Glauber dynamics of the Ising antiferromagnet in a field on the Lieb lattice

Every site of the Lieb lattice (each corner site has 4 neighbours; each edge site has 2 neighbours) has a spin + or −. A configuration's weight has a factor 3/5 per bond with equal spins and 2 per +. At rate 1 each site is redrawn given the rest. Bound the generator's least nonzero decay rate Δ, for all large periodic systems whose sides are multiples of 6 cells.

All bounds and ranges are rounded outwards (lower limits down, upper ones up). The percentage width comes from the printed bounds.

Dobrushin's bound. A one-site difference between two coupled copies heals at rate 1. It spreads to a neighbour no faster than its influence, the total variation by which it changes that neighbour's law. So Δ ≥ 1 − Σ influence. Throughout, outside neighbours are treated as independent, even if shared or adjacent, which only adds cases. A site's law, as one neighbour (the partner) changes, with one row for each value of its odds:
other neighbours | odds +:− without the partner | P(+) if the partner is +, − | influence (decimals rounded up)
corner site:
+++ | 54:125 | 162/787, 18/43 | 0.2128
++− | 6:5 | 18/43, 2/3 | 32/129
+−− | 10:3 | 2/3, 50/59 | 32/177
−−− | 250:27 | 50/59, 1250/1331 | 0.0917
edge site:
+ | 6:5 | 18/43, 2/3 | 32/129
− | 10:3 | 2/3, 50/59 | 32/177
Here weighting corner and edge sites 7:5 multiplies each term by the neighbour's weight over the site's, and 1 − max((20/7)·32/129, (14/5)·32/129) gives Δ ≥ 263/903.

Pairs. Minus the generator is a sum H of projectors hₓ = 1 − (conditional average over site x), which commute unless adjacent, so H² ≥ H + Σ{h,h′} over bonds. Also {h,h′} ≥ −c(th + h′/t) for any t > 0, with c the two sites' maximal correlation given the rest. The largest distinct values:
their odds without each other | joint weights | c²
6:5, 6:5 | [[36,50], [50,25]] | 1600²/(86·75·86·75) = 1024/16641
So the largest c equals the largest influence, and this gains nothing on Dobrushin.

The coefficient of h may depend on the other sites, which h leaves alone. An exact check shows {h,h′} + ah + a′h′ ≥ 0 with these a, listed by the site's odds without its partner, for partner +, −:
corner site: 54:125 → 0.16, 0.14; 6:5 → 0.17, 0.2; 10:3 → 0.12, 0.2; 250:27 → 0.06, 0.16
edge site: 6:5 → 0.32, 0.4; 10:3 → 0.24, 0.32
Over its bonds, a site's a add up, for example, to 4·0.16 = 0.64 amid ++++ (corner); 0.14 + 3·0.17 = 0.65 amid +++− (corner); 2·0.2 + 2·0.12 = 0.64 amid ++−− (corner); 3·0.2 + 0.06 = 0.66 amid +−−− (corner); 2·0.32 = 0.64 amid ++ (edge); 0.4 + 0.24 = 0.64 amid +− (edge); 2·0.32 = 0.64 amid −− (edge). The largest possible sum is 0.66, so Δ ≥ 0.34.

Clusters. A semidefinite program shares the products in H² among the bonds and the connected sets of k sites, so that each set's Σb{h,h′} + Σah is ≥ 0 for every boundary. Then Δ ≥ 1 − Σa, summed over the sets that contain a site.
k | shapes | boundary cases | Δ ≥ (each a constant) | Δ ≥ (each a depends on the neighbours) | unknowns in the latter | seconds
2 | 1 | 8 | 0.298 | 0.375 | 12 | 0.02
3 | 2 | 27 | 0.346 | 0.386 | 40 | 0.08
4 | 2 | 40 | 0.367 | 0.389 | 60 | 0.3
5 | 4 | 88 | 0.374 | 0.392 | 110 | 4
Without the positive products of non-neighbours, k = 5 gives 0.383.

Upper bound. Δ ≤ ⟨H²⟩/⟨H⟩ for any test function. Take Σεₓuₓ, with u = 1, −1 on +, − and ε alternating in sign, of size 3:2 on corner and edge sites. With dₓ = hₓuₓ, the ratio is 1 + 2Σ_bonds Re(ε*ε′)⟨dd′⟩/Σ_sites |ε|²⟨d²⟩. Each average lies between its extremes over all boundary conditions of a surrounding patch:
patch | ⟨d²⟩ corner | ⟨d²⟩ edge | ⟨dd′⟩ | Δ ≤
6 sites (0.01 s) | 0.752 to 0.82 | 0.736 to 0.919 | 0.154 to 0.198 | 0.499
10 sites (0.02 s) | 0.767 to 0.814 | 0.782 to 0.857 | 0.162 to 0.181 | 0.452
14 sites (0.04 s) | 0.78 to 0.813 | 0.797 to 0.852 | 0.164 to 0.179 | 0.444
20 sites (0.9 s) | 0.794 to 0.81 | 0.807 to 0.843 | 0.168 to 0.178 | 0.426
Per cell, the last is 1 + (−48·0.168)/(9·0.81 + 8·0.843). So 0.392 ≤ Δ ≤ 0.426, a width of 8.0% of the upper bound.